Free energy of the Blume–Capel model on the simple cubic lattice with two types of bond

The infinite simple cubic lattice has sites A and B in each cell (x,y,z). With a bare letter meaning cell 0, the bonds of type 1 are the translates of A–A(0,1,0), A–A(0,0,1), A–B, B–B(0,1,0) and B–B(0,0,1); those of type 2 are the translates of A–B(−1,0,0). Each site has a spin σ = +1, 0 or −1. The Boltzmann weight has a factor (5/4)^(σᵢσⱼ) for each bond of type 1 and (11/10)^(σᵢσⱼ) for each bond of type 2. Z sums these weights on a box of N sites with free boundaries. Bound p = lim (ln Z)/N, which is −βf per site.

Bounds are rounded outwards (lower ones down, upper ones up). Gaps and percentages come from the printed numbers.

The best product state found is uniform. Its mean log weight is zero, so its entropy gives p ≥ 1.0986 (Gibbs–Bogoliubov).

Order the sites by z, then y, then x, then letter, and write the weight as a product of one factor W per site, which depends on that site and on a few earlier ones, its shield. Summing over the last site turns its W into a number R(shield), and so on backwards, so each site multiplies Z by between min R and max R. Moving a positive factor from some sites in one W to their translates in another leaves p unchanged, and can make R more even. Each site is numbered 0, and its shield 1, 2, … is the first k of its list.
A: B(−1,0,0), A(0,−1,0), A(0,0,−1), B(0,−1,0), A(0,1,−1), B(0,0,−1), B(0,1,−1), A(0,2,−1), A(1,−1,0)
B: A, B(0,−1,0), B(0,0,−1), B(0,1,−1), A(1,−1,0), A(1,0,−1), B(0,2,−1), A(0,1,−1), A(1,1,−1)
Shield states are listed up to reversing all spins.

With nothing moved, only the sites that interact with site 0 matter.
A: W = (5/4)^(σ₀σ₂ + σ₀σ₃) · (11/10)^(σ₀σ₁), so R(+++) = 1.719 + 1 + 0.582 = 3.301, R(++0) = R(+0+) = 3.102, R(++−) = R(+00) = R(+−+) = 3.009, R(+0−) = R(+−0) = 3.016, R(+−−) = 3.124, R(0++) = 3.203, R(0+0) = R(00+) = 3.050, R(0+−) = R(000) = 3 = 3.000.
B: W = (5/4)^(σ₀σ₁ + σ₀σ₂ + σ₀σ₃), so R(+++) = 1.953 + 1 + 0.512 = 3.465, R(++0) = R(+0+) = R(0++) = 1.563 + 1 + 0.640 = 3.203, R(+0−) = R(+−0) = R(0+−) = R(000) = 3 = 3.000, and otherwise R = 3.050.
Hence, rounding outwards, 3.000 × 3.000 ≤ e^(2p) ≤ 3.301 × 3.466, and 1.098 ≤ p ≤ 1.219.

At k = 4, move factors from 1,2 of B to 0,4 of A and 2,3 of B to 0,4 of B.
A: W = (5/4)^(σ₀σ₂ + σ₀σ₃) · (11/10)^(σ₀σ₁) · (30/29)^(σ₀σ₄). The 41 sums run from R(0+−0) = 3 = 3.000 to R(++++) = 1.778 + 1 + 0.562 = 3.340.
B: W = (5/4)^(σ₀σ₁ + σ₀σ₂ + σ₀σ₃) · (29/30)^(σ₁σ₂) · (23/22)^(σ₀σ₄ − σ₂σ₃). The 41 sums run from R(+0−0) = 3 = 3.000 to R(+−++) = 1.4133 + 1.0815 + 0.8276 ≈ 3.322.
Hence, rounding outwards, 3.000 × 3.000 ≤ e^(2p) ≤ 3.341 × 3.323, and 1.098 ≤ p ≤ 1.204.

Next, arbitrary moved factors are optimized for each side separately, the lower one by a local search. The upper bound is then the Markov entropy decomposition, which replaces the entropy per site by that of a site given its shield. Gaps are relative to Δ = p − 1.0986, the gain over uniformly random states, which is 0.0311 at the midpoint of the best bounds.
k | shield states | p ≥ | p ≤ | gap/Δ | time
3 | 28 | 1.099 | 1.184 | 273% | 0.07 s
4 | 82 | 1.104 | 1.164 | 193% | 0.09 s
5 | 244 | 1.109 | 1.153 | 141% | 0.1 s
6 | 730 | 1.121 | 1.139 | 58% | 0.3 s
7 | 2,188 | 1.123 | 1.137 | 45% | 0.9 s
8 | 6,562 | 1.1250 | 1.1349 | 32% | 2 s
9 | 19,684 | 1.1254 | 1.1339 | 27% | 14 s

Adding B(0,0,−1) for A and A(1,0,−1) for B at k = 6 divides the gap by 2.4, while adding A(1,−1,0) for A and A(1,1,−1) for B at k = 9 removes 14% of it. The Bethe approximation, 1.1279, is not excluded by the bounds. At k = 5, the upper bound is 1.219 with nothing moved, 1.184 with one-site factors and 1.153 with pairs, as with all factors.

The local distribution that attains the k = 9 upper bound has, uncertified, ⟨σᵢσⱼ⟩ = 0.140 on type 1, ⟨σᵢσⱼ⟩ = 0.112 on type 2 and ⟨σᵢ²⟩ = 0.693, against 0, 0 and 0.667 in the product state. With an added weight w^(σᵢ²) for each site, w = 4/5 gives p ≤ 0.9850 and w = 5/4 gives p ≤ 1.2940. As p is convex in ln w, with slope ⟨σᵢ²⟩, chords to p ≥ 1.1254 prove 0.62 ≤ ⟨σᵢ²⟩ ≤ 0.76, averaged over sites.